How low can the lattice energy of rigid-ion BeSiF₆ be, over all crystal structures?

Ions are modelled as classical hard spheres with central point charges: Be²⁺ of radius 0.35 Å, Si⁴⁺ of radius 0.35 Å and F⁻ of radius 1.35 Å. Two ions that don't overlap have the energy Z_i Z_j/r, with r in Å, so the unit is e²/(4πε₀ Å), about 14.4 eV. The radii only define a model, which needn't reproduce a real compound. Bound E₀, the infimum of the Ewald energy per formula unit over all periodic arrangements with the composition BeSiF₆, at any density and with any cell.

Bounds are rounded outwards (lower ones down, upper ones up), and the separate crystals' energies up. Gaps come from the printed bounds, as does the final percentage saved, which is rounded up.

Onsager spreads each charge over its ion's surface. By Newton's theorem no pair energy changes, and the total with the self-energies Z²/(2R) is a nonnegative field energy. So E₀ ≥ −(4/0.35 + 16/0.35 + 6/1.35)/2 ≈ −(11.4286 + 45.7143 + 4.4444)/2 ≥ −30.8. Shells of like sign may overlap, since that only lowers their repulsion. So the cations' shells can grow by δ if the anions' shrink by δ. The best δ solves 4/(0.35 + δ)² + 16/(0.35 + δ)² = 6/(1.35 − δ)², and δ = 0.75 gives E₀ ≥ −(4/1.1 + 16/1.1 + 6/0.6)/2 ≈ −(3.6364 + 14.5455 + 10)/2 ≥ −14.10.

The contact distances are Be–Be 0.7, Be–Si 0.7, Be–F 1.7, Si–Si 0.7, Si–F 1.7, F–F 2.7, and the radius ratios are 0.26 and 0.26. Each structure type (or its antitype) below has its free parameters tuned within a range and is shrunk until ions touch. Only the nearest shells are listed.
type | F around Be | F around Si | touching, to 0.5% | volume (Å³) | E, at most
NaSbF₆ | 6 at 1.91, 24 at 4.27 | 6 at 1.91, 24 at 4.27 | F–F | 111 | −9.837
The first is Fm-3m with a = 7.637, Be at (1/2, 1/2, 1/2), Si at (0, 0, 0), F at (0.25, 0, 0). Separate crystals, BeF₂ (ideal cristobalite type, −2.6196) + SiF₄ (SiF₄ type, −7.5055), give −10.125, which is lower.
The NaSbF₆ type lies 4.263 above the better smearing bound. No shells overlap in it, so all of that is field energy.

More generally, replace each pair energy by a smooth h_ij(r) that is no larger beyond contact. If the matrix of Fourier transforms ĥ_ij(k) is positive semidefinite, the sum of h over all pairs and self-pairs is a sum of squares over k, so E₀ ≥ −[h_BeBe(0) + h_SiSi(0) + 6h_FF(0)]/2. A semidefinite program takes h_ij as a Gaussian-smoothed pair energy plus a polynomial in r² times a Gaussian, and interval arithmetic verifies it. Its dual is the relaxed optimum, a set of neighbour shells (uncertified, and counted only above 0.02 neighbours) that no crystal need have. Gaps are relative to the best lattice energy found.
method | F touching Be | F touching Si | h_BeBe(0), h_SiSi(0), h_FF(0) | lower bound | gap | seconds (per Gaussian width)
ionic radii | – | – | 11.429, 45.714, 0.741 | −30.8 | 204% | –
shifted radii | – | – | 3.636, 14.545, 1.667 | −14.10 | 39% | –
degree 3 | 3.92 | 7.85 | 2.648, 10.593, 1.524 | −11.20 | 11% | 0.5
degree 7 | 3.24 | 6.47 | 2.511, 10.043, 1.538 | −10.891 | 7.6% | 0.96
degree 15 | 3.21 | 6.42 | 2.5050, 10.0199, 1.5362 | −10.872 | 7.4% | 2.8
Degree 23 gave no better verified bound. So −10.872 ≤ E₀ ≤ −10.125.

nearest shells | relaxed optimum | NaSbF₆ type
Be around Be | 3.98 at 3.67, 18.7 at 4.66 | 12 at 5.40, 6 at 7.64
Si around Be | 4.04 at 4.66 | 6 at 3.82, 8 at 6.61
F around Be | 3.21 at 1.70, 16.1 at 3.92 | 6 at 1.91, 24 at 4.27
Si around Si | 3.98 at 3.67, 13.7 at 4.66 | 12 at 5.40, 6 at 7.64
F around Si | 6.42 at 1.70, 32.3 at 3.92 | 6 at 1.91, 24 at 4.27
F around F | 11.4 at 2.70, 18.7 at 4.29 | 8 at 2.70, 6 at 3.82
Without the hard cores between like charges, the bound falls to −12.70, and the optimum has F–F pairs at 1.61.

So forming BeSiF₆ from the separate crystals above can save at most 7.4% of their lattice energy.